Order of two Bloch levels at Y in an orthorhombic lattice with space group Pnnm

A particle in the infinite continuum has H = −∇² + V, with

V = −0.6 C₁ − 0.5 C₂ + 0.6 C₃ − 0.6 C₄
C₁ = cos x cos z
C₂ = cos y cos z
C₃ = cos x cos y
C₄ = sin x sin y cos z

The coordinates are the phases bᵢ·r of the cell's reciprocal basis, so ∇² = ∂x² + 1.5∂y² + 0.5∂z², with energies in units of ħ²b₁²/2m. Reciprocal vectors G = (h, j, l) have integer entries, and |G|² = h² + 1.5j² + 0.5l².

At Bloch vector k = (0, 1/2, 0), sector A is odd under (x, y, z) → (x + π, −y + π, z + π) and (x + π, −y + π, −z + π). Sector B is odd under (x + π, −y + π, z + π) and (x, y, −z). Bound their lowest levels, E_A and E_B, and Δ = E_B − E_A.

Bounds are rounded outwards (lower ones down, upper ones up), and each term in a sum's upper bound is rounded up. Percentages and bounds on Δ come from the printed numbers.

Term by term V ≥ −(0.6×1 + 0.5×1 + 0.6×1 + 0.6×1) = −2.3, and subdividing the cell proves V ≥ v = −0.861.

Sector A has symmetrized waves of kinetic energy 0.375, 0.875, 1.375, …, of which eleven are needed.

function | kinetic energy t | mean square
f₁ = cos(y/2) − sin(y/2) | 0.375 | 1
f₂ = cos(y/2) cos z + sin(y/2) cos z | 0.875 | 1/2
f₃ = cos(x + y/2) − sin(x − y/2) | 1.375 | 1
f₄ = sin(x + y/2) + cos(x − y/2) | 1.375 | 1
f₅ = cos(x + y/2) cos z + sin(x − y/2) cos z | 1.875 | 1/2
f₆ = sin(x + y/2) cos z − cos(x − y/2) cos z | 1.875 | 1/2
f₇ = cos(3y/2) cos z − sin(3y/2) cos z | 3.875 | 1/2
f₈ = cos(x + 3y/2) + sin(x − 3y/2) | 4.375 | 1
f₉ = sin(x + 3y/2) − cos(x − 3y/2) | 4.375 | 1
f₁₀ = cos(x + 3y/2) cos z − sin(x − 3y/2) cos z | 4.875 | 1/2
f₁₁ = sin(x + 3y/2) cos z + cos(x − 3y/2) cos z | 4.875 | 1/2

C₁f₁ = (1/2) f₅ − (1/2) f₆
C₂f₁ = (1/2) f₂ + (1/2) f₇
C₃f₁ = (1/4) f₃ + (1/4) f₄ + (1/4) f₈ − (1/4) f₉
C₄f₁ = −(1/4) f₅ − (1/4) f₆ − (1/4) f₁₀ + (1/4) f₁₁
Vf₁ = −0.25 f₂ + 0.15 f₃ + 0.15 f₄ − 0.15 f₅ + 0.45 f₆ − 0.25 f₇ + 0.15 f₈ − 0.15 f₉ + 0.15 f₁₀ − 0.15 f₁₁

So f₁ has energy θ = 0.375, and squared couplings (after normalization) w₂ = 0.25²/2 = 0.03125, w₃ = 0.15² = 0.0225, w₄ = 0.15² = 0.0225, w₅ = 0.15²/2 = 0.01125, w₆ = 0.45²/2 = 0.10125, w₇ = 0.25²/2 = 0.03125, w₈ = 0.15² = 0.0225, w₉ = 0.15² = 0.0225, w₁₀ = 0.15²/2 = 0.01125 and w₁₁ = 0.15²/2 = 0.01125. W = V − v is nonnegative with mean 0.861 in f₁, so Cauchy–Schwarz gives W ≥ |Wf₁⟩⟨Wf₁|/⟨f₁, Wf₁⟩ (Aronszajn). This rank-one term lifts the lowest level of −∇² + v from −0.486 to at least E, for any E between that and the next level, 0.014, at which Σ w/(t + v − E) ≤ 0.861²/(E + 0.486) − 0.861. At E = −0.04 the left side is 0.03125/0.054 + 0.045/0.554 + 0.1125/1.054 + 0.03125/3.054 + 0.045/3.554 + 0.0225/4.054 ≤ 0.579 + 0.082 + 0.107 + 0.011 + 0.013 + 0.006 = 0.798 and the right is at least 0.801, so E_A ≥ −0.04. V averages 0 in f₆, so f₁ + u f₆ has energy (0.375 + 0.45 u + 0.9375 u²)/(1 + 0.5 u²), and u = −0.29 gives E_A ≤ 0.32.

Sector B starts at t = 0.875, 1.875, 1.875, …, of which eleven are needed.

function | t | mean square
g₁ = cos(y/2) sin z + sin(y/2) sin z | 0.875 | 1/2
g₂ = sin(x + y/2) sin z − cos(x − y/2) sin z | 1.875 | 1/2
g₃ = cos(x + y/2) sin z + sin(x − y/2) sin z | 1.875 | 1/2
g₄ = cos(y/2) sin 2z − sin(y/2) sin 2z | 2.375 | 1/2
g₅ = sin(x + y/2) sin 2z + cos(x − y/2) sin 2z | 3.375 | 1/2
g₆ = cos(x + y/2) sin 2z − sin(x − y/2) sin 2z | 3.375 | 1/2
g₇ = sin(x + 3y/2) sin z + cos(x − 3y/2) sin z | 4.875 | 1/2
g₈ = cos(x + 3y/2) sin z − sin(x − 3y/2) sin z | 4.875 | 1/2
g₉ = cos(3y/2) sin 2z + sin(3y/2) sin 2z | 5.375 | 1/2
g₁₀ = sin(x + 3y/2) sin 2z − cos(x − 3y/2) sin 2z | 6.375 | 1/2
g₁₁ = cos(x + 3y/2) sin 2z + sin(x − 3y/2) sin 2z | 6.375 | 1/2

C₁g₁ = (1/4) g₅ + (1/4) g₆
C₂g₁ = (1/4) g₄ + (1/4) g₉
C₃g₁ = −(1/4) g₂ + (1/4) g₃ + (1/4) g₇ + (1/4) g₈
C₄g₁ = (1/8) g₅ − (1/8) g₆ − (1/8) g₁₀ − (1/8) g₁₁
Vg₁ = −0.15 g₂ + 0.15 g₃ − 0.125 g₄ − 0.225 g₅ − 0.075 g₆ + 0.15 g₇ + 0.15 g₈ − 0.125 g₉ + 0.075 g₁₀ + 0.075 g₁₁

Here θ = 0.875, and w₂ = 0.15² = 0.0225, w₃ = 0.15² = 0.0225, w₄ = 0.125² = 0.015625, w₅ = 0.225² = 0.050625, w₆ = 0.075² = 0.005625, w₇ = 0.15² = 0.0225, w₈ = 0.15² = 0.0225, w₉ = 0.125² = 0.015625, w₁₀ = 0.075² = 0.005625 and w₁₁ = 0.075² = 0.005625. Now W has mean 0.861, and E = 0.7 lies between 0.014 and 1.014. The sum is 0.045/0.314 + 0.015625/0.814 + 0.05625/1.814 + 0.045/3.314 + 0.015625/3.814 + 0.01125/4.814 ≤ 0.144 + 0.020 + 0.032 + 0.014 + 0.005 + 0.003 = 0.218, against 0.861²/0.686 − 0.861 ≥ 0.219, so E_B ≥ 0.7. V averages 0 in g₂, so g₁ + u g₂ has energy (0.875 − 0.3 u + 1.875 u²)/(1 + u²), and u = 0.15 gives E_B ≤ 0.86.

So far 0.38 ≤ Δ ≤ 0.9, which already puts A lower. Now let P project on a sector's n functions of least kinetic energy, listed above or not. Ritz's upper bound ignores the rest. Schur's lower bound keeps the couplings to them, but lowers V to −0.861 among them. Aronszajn's lowers W = V + 0.861 ≥ 0 to WP(PWP)⁻¹PW, and also bounds the second level, which Temple's inequality needs.

sector | n | Ritz (upper) | Schur | Aronszajn | Temple | (upper − best lower)/splitting | time
A | 1 | 0.38 | −0.11 | −0.04 | no bound | 75% | 5 ms
A | 4 | 0.31 | 0.18 | 0.20 | −0.26 | 20% | 5 ms
A | 10 | 0.257 | 0.229 | 0.231 | 0.038 | 4.6% | 5 ms
A | 23 | 0.23695 | 0.23612 | 0.23615 | 0.22489 | 0.14% | 7 ms
A | 51 | 0.236272 | 0.236249 | 0.236249 | 0.235618 | 0.0041% | 12 ms
A | 118 | 0.23625072 | 0.23625064 | 0.23625064 | 0.23624769 | 1.4×10⁻⁵% | 31 ms
B | 1 | 0.88 | 0.67 | 0.70 | −0.49 | 32% | 5 ms
B | 3 | 0.832 | 0.774 | 0.779 | 0.628 | 9.5% | 5 ms
B | 7 | 0.811 | 0.791 | 0.792 | 0.738 | 3.4% | 5 ms
B | 19 | 0.79604 | 0.79571 | 0.79571 | 0.79361 | 0.059% | 6 ms
B | 42 | 0.795771 | 0.795749 | 0.795749 | 0.795511 | 0.0039% | 9 ms
B | 96 | 0.79575094 | 0.79575087 | 0.79575087 | 0.79574978 | 1.3×10⁻⁵% | 22 ms

Hence 0.55950015 ≤ Δ ≤ 0.55950030, and A is lower. Among all the levels at this k (uncertified), E_A is shared by bands 1 and 2 and E_B is shared by bands 5 and 6.

First-order perturbation theory gives Δ = 0.5. Second order gives 0.375 − 0.03125/0.5 − 0.045/1 − 0.1125/1.5 − 0.03125/3.5 − 0.045/4 − 0.0225/4.5 ≈ 0.167 for A, which is provably too low, by about 12% of |Δ|. For B it gives 0.875 − 0.045/1 − 0.015625/1.5 − 0.05625/2.5 − 0.045/4 − 0.015625/4.5 − 0.01125/5.5 ≈ 0.780, which is provably too low, by about 2.8% of |Δ|.

Against E_A ≈ 0.23625, at n = 10 the Ritz value, 0.25626, is 0.02001 too high and the Schur bound, 0.22995, is 0.00630 too low. The omitted part of the state has mean kinetic energy 4.4 and mean potential 0.14 (uncertified), where the bound assumes −0.861. Giving every omitted function the least of their kinetic energies, 3.875, makes the Schur bound 0.22459, which multiplies its error by 1.9. Using the floor −2.3 instead makes the Schur bound 0.20894, which multiplies its error by 4.3.